A Delsarte–Yudin test of a Reed–Solomon code of length 2 and dimension 2 over GF(7) with all antipodes as a ground state of −ln r on S¹¹

N = 98 classical particles lie on the unit sphere in ℝ¹², and r is the chord between two. The energy E sums −ln r over all 4753 pairs, and E₀ is its minimum. The candidate is the values of all polynomials of degree below 2 over GF(7) at 2 fixed points, with each symbol replaced by a vertex of a regular simplex in ℝ⁶ centred at 0 and the whole vector normalized, together with their negatives.

Bounds are rounded outwards (lower ones down, upper ones up). Unlike other decimals, differences from a bound (also as percentages) use its printed value, and shares of the slack are rounded so that they add up.

Words that differ in w places have the inner product 1 − (7/12)w. Any 2 symbols determine a word, so inclusion–exclusion counts its partners as 12 at w = 1, 36 at w = 2. The negatives repeat each count with the opposite sign.

With t = x·y = 1 − r²/2, a pair has f(t) = −½ ln(2 − 2t). The zonal polynomials of S¹¹ are P₁ = t, P₂ = (12t² − 1)/11, P₃ = (14t³ − 3t)/11, P₄ = (224t⁴ − 84t² + 3)/143, P₅ = (288t⁵ − 160t³ + 15t)/143, … Decimals are calculated from unrounded values, and then rounded.
t | partners n | f | P₂ | P₃ | P₄ | P₅
−1 | 1 | −0.69314718 | 1 | −1 | 1 | −1
−5/12 | 12 | −0.52072694 | 13/132 | 205/9504 | −3131/92664 | 1475/123552
−1/6 | 36 | −0.42364893 | −2/33 | 47/1188 | 68/11583 | −97/7722
1/6 | 36 | −0.25541281 | −2/33 | −47/1188 | 68/11583 | 97/7722
5/12 | 12 | −0.07707534 | 13/132 | −205/9504 | −3131/92664 | −1475/123552
So E/N = ½ Σ n f = −16.156499. The candidate's structure factors S_k = 1 + Σ n P_k are S₁ = 0, S₂ = 0, S₃ = 0, S₄ = 6223/3861, S₅ = 0, so it's a 3-design. Any configuration's S_k are sums of squares, and for h = Σ c_k P_k,
2E/N = 98c₀ − h(1) + Σ n (f − h) + Σ_(k≥1) c_k S_k.
A bound needs h ≤ f and c₁, c₂, … ≥ 0.

In an ideal 4-design, the 97 partners would have Σt = −1, Σt² = 43/6, Σt³ = −1, Σt⁴ = 3/4. Radau quadrature puts them at −1 and the roots of 518t² + 58t − 37, that is at −1, −0.329, 0.2171, with weights 0.15, 40.04, 56.8. Let h touch f nearby. The divided differences of f at −1, −1/3, −1/3, 1/5, 1/5 are
order 0: −0.69314718, −0.49041463, −0.49041463, −0.23500181, −0.23500181
order 1: 0.30409883, 0.375, 0.47889902, 0.625
order 2: 0.10635175, 0.19481067, 0.27393933
order 3: 0.073715761, 0.14836625
order 4: 0.06220874
Newton's products expand as
t + 1 = 1 + P₁
(t + 1)(t + 1/3) = 5/12 + (4/3) P₁ + (11/12) P₂
(t + 1)(t + 1/3)² = 1/4 + (125/126) P₁ + (55/36) P₂ + (11/14) P₃
(t + 1)(t + 1/3)²(t − 1/5) = 247/7560 + (17/63) P₁ + (649/864) P₂ + (121/105) P₃ + (143/224) P₄
So h = −0.3242737 + 0.53581837 P₁ + 0.25683897 P₂ + 0.12960769 P₃ + 0.039713615 P₄. The slack f − h = (t + 1)(t + 1/3)²(t − 1/5)² f⁽⁵⁾(ξ)/120 is nonnegative, like every derivative of f. Hence E₀/N ≥ (98c₀ − h(1))/2 ≈ (98 × (−0.3242737) − 0.63770495)/2, and
−16.2083 ≤ E₀/N ≤ −16.1564.

These bounds differ by 0.0519, which is 10% of the 0.500 saved over random positions. Of the slack, 0.7% comes from t = −5/12, 4.6% from t = −1/6, 0.6% from t = 1/6, 32.3% from t = 5/12 and 61.8% from S₄. The candidate is not a ground state: numerical descent reaches a verified E/N ≤ −16.1977, which is below the candidate's E/N by 0.0412, or 79% of the gap. So −16.2083 ≤ E₀/N ≤ −16.1977.

Lower degrees give −17.06 (degree 1, contacts at −0.01), −16.49 (degree 2, contacts at −1, 0.064) and −16.212 (degree 3, contacts at −0.342, 0.212).